Driven two-photon Jaynes–Cummings model: which of two sectors lies lower

A doublet (σz = ±1, σ₊ = σ₋† = |↑⟩⟨↓|) couples to an untruncated oscillator a. In units of a's quantum,
H = a†a + 0.25σz + 0.1(a²σ₊ + a†²σ₋) + 0.25(σ₊ + σ₋).
E₁ is the lowest energy among the states that H connects to |0,↓⟩ (no quanta), and E₂ the same for |1,↓⟩. Enclose E₂ − E₁.

Bounds are rounded outwards (lower ones down, upper ones up), and pivots are rounded down. Gaps come from the printed numbers.

First sector. a²σ₊ annihilates |0,↓⟩, and σ₊ and a†²σ₋ alternately generate |0,↓⟩, |0,↑⟩, |2,↓⟩, |2,↑⟩, |4,↓⟩, …. In this chain d(n) = ⟨n|H|n⟩ and β(n) = ⟨n−1|H|n⟩², counting sites from 0.
|2j,↓⟩: d(2j) = 2j − 0.25, β(2j) = 0.01(2j)(2j−1).
|2j,↑⟩: d(2j+1) = 2j + 0.25, β(2j+1) = 0.0625.
Thus d = −0.25, 0.25, 1.75, 2.25, 3.75, 4.25, 5.75, 6.25, … and β = 0, 0.0625, 0.02, 0.0625, 0.12, 0.0625, 0.3, 0.0625, ….

Second sector. a²σ₊ annihilates |1,↓⟩, and σ₊ and a†²σ₋ alternately generate |1,↓⟩, |1,↑⟩, |3,↓⟩, |3,↑⟩, |5,↓⟩, ….
|2j+1,↓⟩: d(2j) = (2j+1) − 0.25 = 2j + 0.75, β(2j) = 0.01(2j+1)(2j).
|2j+1,↑⟩: d(2j+1) = (2j+1) + 0.25 = 2j + 1.25, β(2j+1) = 0.0625.
Thus d = 0.75, 1.25, 2.75, 3.25, 4.75, 5.25, 6.75, 7.25, … and β = 0, 0.0625, 0.06, 0.0625, 0.2, 0.0625, 0.42, 0.0625, ….

In the first sector, ψ = (10, −4) has Σψ² = 116 and Σdψ² = −25 + 4 = −21, and the links subtract 2(40√0.0625) ≥ 20, so ⟨H⟩ ≤ (−21 − 20)/116 ≤ −0.353. For any weight q > 0, a link can lower the energy by at most qψ(n)² + (β/q)ψ(n−1)², by a completed square. So H ≥ diag R, with R(n) = d(n) − q(n) − β(n+1)/q(n+1) and q(0) = 0. In the second sector, q(2j) = 0.625(2j+1) and q(2j+1) = 2.5 give, for n ≥ 1,
R(2j) = 2j + 0.75 − 0.625(2j+1) − 0.025 = 0.75j + 0.1,
R(2j+1) = 2j + 1.25 − 2.5 − 0.016(2j+2) = 1.968j − 1.282.
Beyond site 3, R(n) ≥ R(4) = 1.6 ≥ x = 0.641, so there the pivots of H − x, eliminated inwards by p(n) = d(n) − x − β(n+1)/p(n+1), are at least q(n). From q(4) = 3.125, rounding down:
p(3): 2.609 − 0.2/3.125 → 2.545
p(2): 2.109 − 0.0625/2.545 → 2.084
p(1): 0.609 − 0.06/2.084 → 0.58
p(0): 0.109 − 0.0625/0.58 → 0.001
All are positive, so E₂ ≥ 0.641 > −0.353 ≥ E₁.

Conversely, for E₂, ψ = (20, −9, 1) has Σψ² = 482 and Σdψ² = 300 + 101.25 + 2.75 = 404, and the links subtract 2(180√0.0625 + 9√0.06) ≥ 94.4, so ⟨H⟩ ≤ (404 − 94.4)/482 ≤ 0.643. For E₁, q(2j) = 0.8(2j) and q(2j+1) = 2.5 give
R(2j) = 2j − 0.25 − 0.8(2j) − 0.025 = 0.4j − 0.275,
R(2j+1) = 2j + 0.25 − 2.5 − 0.0125(2j+1) = 1.975j − 2.2625.
Beyond site 3, R(n) ≥ R(4) = 0.525 ≥ x = −0.356, and from q(4) = 3.2:
p(3): 2.606 − 0.12/3.2 → 2.568
p(2): 2.106 − 0.0625/2.568 → 2.081
p(1): 0.606 − 0.02/2.081 → 0.596
p(0): 0.106 − 0.0625/0.596 → 0.001
Hence 0.994 ≤ E₂ − E₁ ≤ 0.643 + 0.356 = 0.999.

With more digits, and the two gaps' sum relative to the splitting of about 0.997:
last site kept | E₁ | E₂ | both gaps/splitting | decided | time
1 | [−0.3555, −0.3535] | [0.6415, 0.6465] | 0.0070 | yes | 5 ms
2 | [−0.354979, −0.354960] | [0.642077, 0.642131] | 7.3e-5 | yes | 4 ms
3 | [−0.35497760, −0.35497735] | [0.6420780, 0.6420794] | 1.7e-6 | yes | 5 ms
So 0.9970553 ≤ E₂ − E₁ ≤ 0.9970570 from the last row, against 1 without the coupling. The last row's upper states have ⟨a†a⟩ ≈ 0.00140 and ⟨σz⟩ ≈ −0.700, against ⟨a†a⟩ ≈ 1.00 and ⟨σz⟩ ≈ −0.686 (uncertified).

With the couplings scaled by λ:
λ | E₂ − E₁
0.25 | [0.999, 1.000]
0.5 | [0.999, 1.000]
0.75 | [0.998, 0.999]
1 | [0.997, 0.998]
1.25 | [0.994, 0.995]
1.5 | [0.990, 0.991]
2 | [0.978, 0.979]